Ground state of 10 particles with the Coulomb repulsion 1/r on a cone

10 identical classical particles lie on the cone z = 2ρ, ρ ≤ 1 (ρ is the distance from the z axis). Each of the 45 pairs adds v = 1/r, with r the straight-line distance. Enclose the lowest energy E₀ over all configurations.

Bounds, including the cost of any other n, are rounded outwards (lower ones down, upper ones up). Gaps come from the printed bounds.

The tangent in r² at r = 1.86 gives v ≥ 0.80645 − 0.077702r² (rounded outwards). All points lie in a ball of squared radius 1.5625, so Σ_pairs r² ≤ 156.25, and E₀ ≥ 24.14. A regular 10-gon at ρ = 1 has the distances 0.618, 1.176, 1.618, 1.902, 2. Unrounded, they give v = 1.618, 0.8507, 0.6180, 0.5257, 0.5000, so E₀ ≤ 38.63.

The best of 600 numerical descents (point group Cs), with its particles grouped by place on the meridian, and with distances and energies from the unrounded positions:
particles | ρ | z | azimuths φ (°) | nearest r | Σv within
1 | 0 | 0 | – | 0.917 | 0
2 | 0.41 | 0.82 | 26 206 | 0.82 | 1.2191
7 | 1 | 2 | 0 52 103 154 206 258 309 | 0.86 to 0.87 | 16.1339
Pairs between rows add 2.1809 (1 with 2), 3.1305 (1 with 3), 8.9275 (2 with 3). The total, verified and rounded up, gives E₀ ≤ 31.5919.

Let K(x, x′) = Σ_m K_m(s, s′) cos m(φ − φ′), s being the place on the meridian. If each K_m is a positive semidefinite form in a few functions of s, then Σ_ij K, with i = j included, is a sum of squares. Subtracting it and sharing the one-body terms among the pairs gives E₀ ≥ 45 min [v − 2K(x, x′) + W(x) + W(x′)] with W = −K(x, x)/9. With functions adapted to the trial configuration above, a semidefinite program picks K at sampled positions, and the minimum is then bounded rigorously on small cells that cover all positions. Its dual, the relaxed optimum, is a pair distribution that no configuration need have. The table gives its (uncertified) particle count and mean z in zones cut midway between the rows above. Gaps are relative to 10a|v′(a)| = 11.6, with a = 0.860 the median nearest distance.
functions for m = 0, 1, … | relaxed optimum | lower bound | gap | seconds
4 1 1 | 1.36 at ≈0, 1.25 at 0.84, 7.39 at 2 | 29.32 | 20% | 6.2
5 2 1 1 | 1.03 at ≈0, 1.7 at 0.82, 7.27 at 2 | 30.919 | 5.8% | 6.2
6 4 3 2 1 1 | 1.04 at ≈0, 1.96 at 0.83, 7 at 2 | 31.5739 | 0.16% | 7.0
9 6 5 4 3 2 1 1 | 1 at ≈0, 2 at 0.82, 7 at 2 | 31.5898 | 0.018% | 6.4
11 9 8 7 5 5 4 3 2 1 1 | 1 at ≈0, 2 at 0.82, 7 at 2 | 31.5898 | 0.018% | 8.9

A harmonic costs nothing on a thin ring where its own sum vanishes. On the trial's largest row, the unrounded angles give Σ_ij cos m(φ − φ′) = 7×10⁻⁸, 0.002, 9×10⁻⁶, 9×10⁻⁶, 0.01, 2×10⁻⁶, 48.95, 5×10⁻⁶, 0.04, 0.0001 for m = 1 to 10. Most of the best kernel's gap of 0.0021 is lost in passing from sampled positions to whole cells.

The number n of particles with z < 1.4375 is 3 in the trial and 3 in the best kernel's relaxed optimum. Once n is fixed, pairs with two, one or no particles there can have separate minima. For n = 3 a new kernel gives 3 × 0.6779183 + 21 × 0.7039485 + 21 × 0.7035201 ≥ 31.5905. One more kernel is made for n = 0 to 2 together and one for n = 4 to 10 together (22 s in all), and each n takes the best bound from any kernel, the earlier ones included:
n | E, at least
0 | 32.6720
1 | 32.6620
2 | 32.0859
3 | 31.5905
4 | 32.1938
5 | 32.9299
6 to 10 | 33.5229
Every ground state thus has n = 3, and any other n costs at least 0.49 more. In all, 31.5905 ≤ E₀ ≤ 31.5919, a gap of 0.012% against the tangent's 64%.